The Hartree–Fock weight in tetrahydrothiophene, from energy moments

Tetrahydrothiophene, C₄H₈S, has the SMILES C1CCSC1, whose order numbers its heavy atoms. The conformer taken has these (x, y, z) in Å and their images under (x, y) → (−x, −y): C1 (−0.27, −0.72, 0.71), C3 (−0.15, 1.33, −0.63), S4 (0, 0, −1.84), H on C1 (0.12, −1.31, 1.56), H on C1 (−1.36, −0.70, 0.79), H on C3 (0.49, 2.17, −0.92), H on C3 (−1.19, 1.68, −0.59). Ĥ is the Coulomb Hamiltonian of 8 electrons (40 more are frozen) in 8 orbitals: 10b² 12a² 13a² 11b² of Hartree–Fock (RHF) in cc-pVDZ, and the span of their 4 most occupied MP2 natural virtuals. Its rounded integrals define a finite-basis problem, not the continuum one. Energies are in mEh, with totals counted from E(RHF) = −553.671 Eh. The Fock levels are 10b −481 (30% on S4), 12a −479 (45% on H), 13a −417 (63% on S4), 11b −326 (87% on S4), 12b 326 (56% on S4), 14a 517, 13b 723 and 15a 739. Percentages are uncertified weights of orbitals on atoms (all H together) and, below, of vectors in excitations i → a of the RHF determinant (only the largest are listed).

ψ is the lowest of 900 ¹A states (in C₂), with energy E₀. Bound w = |⟨Φ|ψ⟩|², for the RHF determinant Φ, from its Lanczos coefficients a_k (diagonal) and b_k, which encode its energy moments, and a sharp floor under the second level. Bounds are rounded outwards. Widths are taken from the printed bounds; other table entries, intermediate steps and diagnostics use unrounded values.

As exceptions, (V/D)², the share of the variance and the share of the slack come from the printed numbers.

The second ¹A level (99% 11b → 12b), rounded down, is β = 286. A verified Cholesky factorization of Ĥ − β plus a rank-one term proves that only ψ lies below it (this step needs the whole matrix, and is not timed below). So w is Φ's whole weight below 286. These are the heaviest excitations in ψ, each with the norm V and mean energy D of its part of ĤΦ, and the first-order weight (V/D)² (all uncertified):
excitation | coupling V | energy D | (V/D)² | weight in ψ
13a² → 12b² | 62 | 900 | 0.0047 | 0.0038
13a 11b → 14a 13b | 111 | 1497 | 0.0055 | 0.0038
11b² → 14a² | 75 | 1044 | 0.0052 | 0.0037
13a 11b → 12b 15a | 81 | 1280 | 0.0040 | 0.0032
10b 13a → 12b 14a | 66 | 1233 | 0.0029 | 0.0026

Their V² make up 50% of the variance, b₁² = 255.14². With a₁ = 0, Cantelli's inequality gives w ≥ 286²/(286² + 255.14²) ≈ 0.556. Next, a₂ = 1574.22, so the Ritz values are 787.11 ∓ √(787.11² + 255.14²) = −40.32 and 1614.54. As E₀ is below the first, averaging (Ĥ − 1614.54)² in Φ gives w ≤ (255.14² + 1614.54²)/1654.86² ≈ 0.976 (Gauss). For the other side, the pivots of the Lanczos matrix minus β start from d₁ = −286, with d₂ = 1574.22 − 286 + 255.14²/286 = 1515.8. Closing the chain with a* = β + b₂²/d₂ = 286 + 416.18²/1515.8 = 400.3 makes β an eigenvalue, with the levels −52.3, 286 and 1740.8 (Gauss–Radau) and the lowest eigenvector (1, −0.2051, 0.1886). No spectrum with these moments has less weight below β (Chebyshev–Markov–Stieltjes), so w ≥ 1/(1 + 0.2051² + 0.1886²) ≈ 0.927.

Repeating this for 9 steps (3 ms to find a_k and b_k), the lowest levels also enclose E₀ (Lehmann, Ritz). The last column uses the uncertified w = 0.97070:
k | a_k | b_k | d_k | a* | E₀ ≥ | E₀ ≤ | w ≥ | w ≤ | width/(1 − w)
1 | 0 | 255 | −286 | 58 | −227.7 | 0 | 0.556 | 1 | 15
2 | 1574 | 416 | 1516 | 400 | −52.4 | −40.3 | 0.927 | 0.976 | 1.7
3 | 2290 | 1023 | 1889 | 840 | −44.4 | −42.2 | 0.962 | 0.973 | 0.38
4 | 2389 | 1030 | 1550 | 970 | −43.18 | −42.66 | 0.9682 | 0.9714 | 0.11
5 | 3098 | 1390 | 2128 | 1194 | −42.90 | −42.75 | 0.96996 | 0.97096 | 0.034
6 | 3078 | 1576 | 1883 | 1605 | −42.837 | −42.786 | 0.97040 | 0.97082 | 0.014
7 | 3839 | 1940 | 2233 | 1970 | −42.818 | −42.797 | 0.97055 | 0.97075 | 0.0068
8 | 4834 | 2128 | 2864 | 1867 | −42.8092 | −42.8010 | 0.970638 | 0.970719 | 0.0028
9 | 4151 | 1773 | 2284 | 1662 | −42.8059 | −42.8028 | 0.970671 | 0.970705 | 0.0012

At k = 3, 79% of the slack is in the lower bound, whose spectrum puts 0.013 at 286. The true second level has 4.4×10⁻⁷, and the heaviest excited levels have 0.0020 at 848 (83% 13a² → 12b²), 0.0029 at 1248 (58% 13a 11b → 12b 15a) and 0.0075 at 1567 (40% 10b 11b → 14a 15a), uncertified. Lowering β to 122 or 23 would leave w ≥ 0.939 or 0.812. Knowing E₀ = −42.80 would give Eckart's w ≥ 286/328.80 ≈ 0.869, and Gordon's w ≤ 1/(1 + (42.80/255.14)²) ≈ 0.973, and then [0.9653, 0.9713] at k = 2, [0.9695, 0.9709] at k = 3 and [0.97044, 0.97075] at k = 4.